Laser alignment of 2,6-dimethylpyridine at 30 GW/cm²

Treat 2,6-dimethylpyridine (SMILES Cc1cccc(C)n1) as a rigid rotor with polarizabilities 17.15, 14.5 and 8.67 Å³ along its principal axes of inertia a, b and c (B3LYP/def2-SVPD), in a linearly polarized, nonresonant laser. With no angular momentum about the polarization, a state is a function of the polarization's direction n = (x, y, z) in that frame. In GHz, with L = −i n×∇ on the unit sphere, rounded rotational constants, a coupling of 0.3163 per Å³·GW/cm² and an isotropic shift dropped,

H = 3.51 L_x² + 1.89 L_y² + 1.25 L_z² − 80.5x² − 55.3y².

Ignoring nuclear spin, bound the ground level E, the distance δ to the lowest level that is odd under n → −n, and the alignment ⟨x²⟩. All claims are about this model, not about experiment.

Bounds, including derived ones, are rounded outwards (lower ones down, upper ones up). Percentages come from the printed numbers.

Write X = x², Y = y² and Z = z², so that X + Y + Z = 1. Since ‖(iL_x − w·yz)ψ‖² ≥ 0, L_x² ≥ w(Z − Y) − w²YZ for any real w, and cyclically for the other axes. The choices w = (−1.87, 5.84, −4.06) give

3.51 L_x² ≥ −6.5637(Z − Y) − 12.274119YZ,
1.89 L_y² ≥ 11.0376(X − Z) − 64.459584ZX,
1.25 L_z² ≥ −5.075(Y − X) − 20.6045XY,

so H ≥ U ≈ −64.387X − 53.811Y − 17.601Z − 12.274YZ − 64.46ZX − 20.605XY. A quadratic on a triangle is lowest at a corner, or at a stationary point of an edge or of the inside. The corners give −64.387, −53.811 and −17.601, and the stationary points −65.599 at (0.863, 0, 0.137) and −65.608 at (0.757, 0.243, 0). Hence E ≥ −65.61, where the potential alone gives −80.5.

The table shows what each square is worth, with the other w's optimized again. If the w's add to zero, U is the local energy of the exponential of a quadratic form, as in Barta's method. Slack is the distance to the best upper bound below, −64.22124347, relative to the zero-point energy 16.3.

choice | bound | slack
all three free | −65.61 | 8.5%
sum zero: (−1.815, 5.85, −4.035) | −65.62 | 8.6%
without 3.51 L_x² | −65.98 | 11%
without 1.89 L_y² | −73.56 | 57%
without 1.25 L_z² | −68.59 | 27%

Here the third free parameter gains almost nothing over Barta's form.

From above, |x|⁴ has ⟨x²⟩ = 9/11 and energy 3.14·16/7 − 80.5·9/11 − 55.3/11, so E ≤ −63.71, too high by 3.1% of the zero-point energy. To converge, keep the spherical harmonics of one parity up to degree J (Ritz's upper bound), and among the rest replace the potential by −80.5. That lowers H and leaves only degree J + 2 coupled, while higher degrees lie above 1.25(J + 4)(J + 5) − 80.5.

J (even, odd) | E | odd level | δ | time
0, 1 | [−81, −45] | [−74, −56] | [−29, 25] | 7 ms
2, 3 | [−67.9, −61.5] | [−65.0, −63.4] | [−3.5, 4.5] | 10 ms
4, 5 | [−64.33, −64.05] | [−64.205, −64.164] | [−0.16, 0.17] | 10 ms
6, 7 | [−64.2225, −64.2173] | [−64.19302, −64.19247] | [0.0242, 0.0301] | 20 ms
8, 9 | [−64.221252, −64.221204] | [−64.1929083, −64.1929047] | [0.028295, 0.028348] | 20 ms
10, 11 | [−64.22124371, −64.22124347] | [−64.192907780, −64.192907765] | [0.0283356, 0.0283360] | 30 ms

This passes the three squares at J = 4. Without the laser δ would be 3.14, so it is now 0.0090 of that. E is concave in the coefficient 80.5 of −x², with slope −⟨x²⟩. It is at least −63.573 at 79.7 and −64.8713 at 81.3, and at most −64.2212 midway. So (−63.573 + 64.2212)/0.8 ≤ ⟨x²⟩ ≤ (−64.2212 + 64.8713)/0.8, and the a axis of 2,6-dimethylpyridine has 0.8102 ≤ ⟨x²⟩ ≤ 0.8127. The last Ritz state has means (0.811, 0.11, 0.078) for (X, Y, Z), uncertified.

Gaps and ratios use the printed bounds unless stated. Intermediate decimals and uncertified values are each rounded from full precision.